Delsarte–Yudin bounds for 104 particles on the sphere S⁴ with the Coulomb repulsion 1/r

N = 104 classical particles lie on the unit sphere in ℝ⁵, and r is the chord between two. The energy E sums 1/r over all 5356 pairs, and E₀ is its minimum.

Bounds are rounded outwards (lower ones down, upper ones up). Gaps come from the printed bounds, and shares of the gap are rounded so that they add up.

With t = x·y = 1 − r²/2, a pair has f(t) = 1/(2 − 2t)^(1/2). The zonal polynomials of S⁴ are P₁ = t, P₂ = (5t² − 1)/4, P₃ = (7t³ − 3t)/4, P₄ = (21t⁴ − 14t² + 1)/8, P₅ = (33t⁵ − 30t³ + 5t)/8, P₆ = (429t⁶ − 495t⁴ + 135t² − 5)/64, … By the addition theorem, each structure factor S_k = 1 + (1/52) Σ_pairs P_k(t) is a sum of squares. For h = Σ c_k P_k,
E = 5408 c₀ − 52 h(1) + Σ_pairs (f − h) + 52 Σ_(k≥1) c_k S_k,
so E₀ ≥ 5408 c₀ − 52 h(1) if h ≤ f and c₁, c₂, … ≥ 0.

Where should h touch f? The uniform moments are ⟨t^j⟩ = 0, 1/5, 0, 3/35, 0, 1/21, 0, 1/33, … If S₁ to S_m vanished, a particle's 103 partners would have Σ t^j = 104⟨t^j⟩ − 1 = −1, 99/5, −1, 277/35, −1, 83/21, −1, 71/33, … up to j = m. Rule m, the Gauss or Radau quadrature for these sums, puts w partners at each root t of a polynomial. As f's derivatives are nonnegative, its Hermite interpolant there is an h ≤ f. Each has c_k ≥ 0, and proves E₀ ≥ 52 Σ w f. The last column is the rule's own 1 + Σ w P_(m+1)(t), which no real configuration can make negative. All entries are calculated from the unrounded t and w.
m | polynomial | t (w) | f(t) | lower bound | S_(m+1)
1 | 103t + 1 | −0.010 (103) | 0.7037 | 3769 | −25
2 | (t + 1)(255t − 47) | −1 (16.87), 0.184 (86.13) | 0.5000, 0.7829 | 3945 | −27
3 | 245t² + 10t − 47 | −0.459 (50.24), 0.418 (52.76) | 0.5854, 0.9269 | 4072.4 | −11
4 | (t + 1)(329t² − 74t − 47) | −1 (4.91), −0.282 (58.08), 0.507 (40.01) | 0.5000, 0.6245, 1.007 | 4108.7 | −11
5 | 294t³ + 35t² − 116t − 5 | −0.670 (22.37), −0.043 (53.23), 0.594 (27.4) | 0.5472, 0.6925, 1.109 | 4133.7 | −4.9
6 | (t + 1)(777t³ − 119t² − 259t + 17) | −1 (1.81), −0.540 (30.51), 0.065 (48.12), 0.628 (22.55) | 0.5000, 0.5699, 0.7311, 1.160 | 4140.94 | −3.9
7 | 567t⁴ + 210t³ − 308t² − 70t + 17 | −0.798 (9.27), −0.376 (33.39), 0.154 (40.86), 0.649 (19.48) | 0.5273, 0.6029, 0.7688, 1.194 | 4144.01 | 0.097
At m = 8 the rule needs w = −0.093 at t = −1. Rule 7 has S₉ = 5.8, S₁₀ = 2.4, S₁₁ = −3.0, S₁₂ = 0.59, S₁₃ = 1.6.

For an explicit h of degree 5, round the nodes to −0.7, −0.7, 0, 0, 0.6, 0.6 (doubled where h is tangent). Calculated unrounded and shown to 5 decimals, f's divided differences are
order 0: 0.54233, 0.54233, 0.70711, 0.70711, 1.11803, 1.11803
order 1: 0.15951, 0.2354, 0.35355, 0.68488, 1.39754
order 2: 0.10842, 0.16879, 0.55221, 1.18777
order 3: 0.08624, 0.29494, 1.05927
order 4: 0.16053, 0.58795
order 5: 0.32878
h = 0.54233 + 0.15951(t + 0.7) + 0.10842(t + 0.7)² + 0.08624(t + 0.7)²t + 0.16053(t + 0.7)²t² + 0.32878(t + 0.7)²t²(t − 0.6)
= 0.70711 + 0.35355t + 0.21116t² + 0.19592t³ + 0.42356t⁴ + 0.32878t⁵
= 0.78564 + 0.5158 P₁ + 0.39483 P₂ + 0.28275 P₃ + 0.16136 P₄ + 0.0797 P₅.
Here f − h = (t + 0.7)²t²(t − 0.6)² f⁽⁶⁾(ξ)/720 ≥ 0, h(1) = 2.22008 and E₀ ≥ 4133.

Rule 7 violates S₁₁ ≥ 0. Linear programs go further, with h ≤ f proved in interval arithmetic.
degree | k > 7 held at S_k ≈ 0 | nearest shells t (w) with w ≥ 0.01, uncertified | lower bound | next S_k ≤ −0.002 (k ≤ 24) | seconds
11 | 11 | −0.247 (25.39), 0.185 (36.61), 0.654 (18.8) | 4144.41 | S₁₂ = −1.3 | 0.04
12 | 11, 12 | −0.161 (20.42), 0.198 (34.05), 0.654 (18.65) | 4144.46 | S₁₃ = −0.92 | 0.04
13 | 11, 12, 13 | −0.036 (18.47), 0.225 (28.4), 0.656 (18.34) | 4144.58 | S₂₁ = −0.17 | 0.04
21 | 11, 12, 13, 21 | −0.034 (18.15), 0.225 (28.37), 0.656 (18.34) | 4144.58 | – | 0.07

The best of 1000 numerical descents has, numerically, 7 kinds of site, with t from −1 to 0.726. Its verified energy gives 4144.58 ≤ E₀ ≤ 4145.70. Random positions average 4284.8, so the correlation energy (the amount that the upper bound saves) is 139.1. Relative to the correlation energy, the gap is 271% at degree 1, 144% at 2, 53% at 3, 27% at 4, 8.6% at 5, 3.4% at 6, 1.2% at 7, 0.93% at 11, 0.89% at 12, 0.81% at 13 and 0.81% at 21.

Of the remaining gap of 1.12, Σ (f − h) supplies 60.7% (all shares are uncertified, and from unrounded values). Here the trial's pairs are assigned to the relaxed optimum's nearest shell in t:
r | partners, relaxed | partners, trial | share of gap
0.829 | 18.3 | 19.08 | 41.8%
1.245 | 28.4 | 26.15 | 7.2%
1.438 | 18.2 | 19.38 | 0.2%
1.607 | 4.24 | 9.08 | under 0.1%
1.665 | 19.4 | 14.15 | under 0.1%
1.789 | 8.93 | 9.38 | 0.2%
1.920 | 5.59 | 5.77 | 11.3%
The S_k supply 39.3%, with 2.1% from those that the next table leaves out. Forbidding P_k at degree 21 adds the last column to the relative gap. A 0 means zero within the solvers' tolerance.
k | c_k | relaxed S_k | trial S_k | share of gap | loss
1 | 0.531 | 0 | 0 | 0% | 772%
2 | 0.433 | 0 | 3.9×10⁻⁵ | 0.1% | 231%
5 | 0.144 | 0 | 0.0011 | 0.8% | 22%
6 | 0.0684 | 0 | 0.011 | 3.4% | 6.9%
7 | 0.0248 | 0 | 0.066 | 7.7% | 1.9%
8 | 0 | 1.1 | 1.9 | 0% | 0
9 | 0 | 4.1 | 3.0 | 0% | 0
10 | 0 | 1.6 | 1.2 | 0% | 0
11 | 0.00628 | 0 | 0.28 | 8.3% | 0.40%
12 | 0.00329 | 0 | 0.57 | 8.7% | 0.13%
13 | 0.00303 | 0 | 0.58 | 8.2% | 0.085%

No slack term can exceed the gap, so a ground state has every r ≥ 0.29 (by interval bounds on the last f − h; the trial's least is 0.740) and S₁ ≤ 1.12/(52c₁) ≤ 0.041, or |Σx| ≤ 2.1.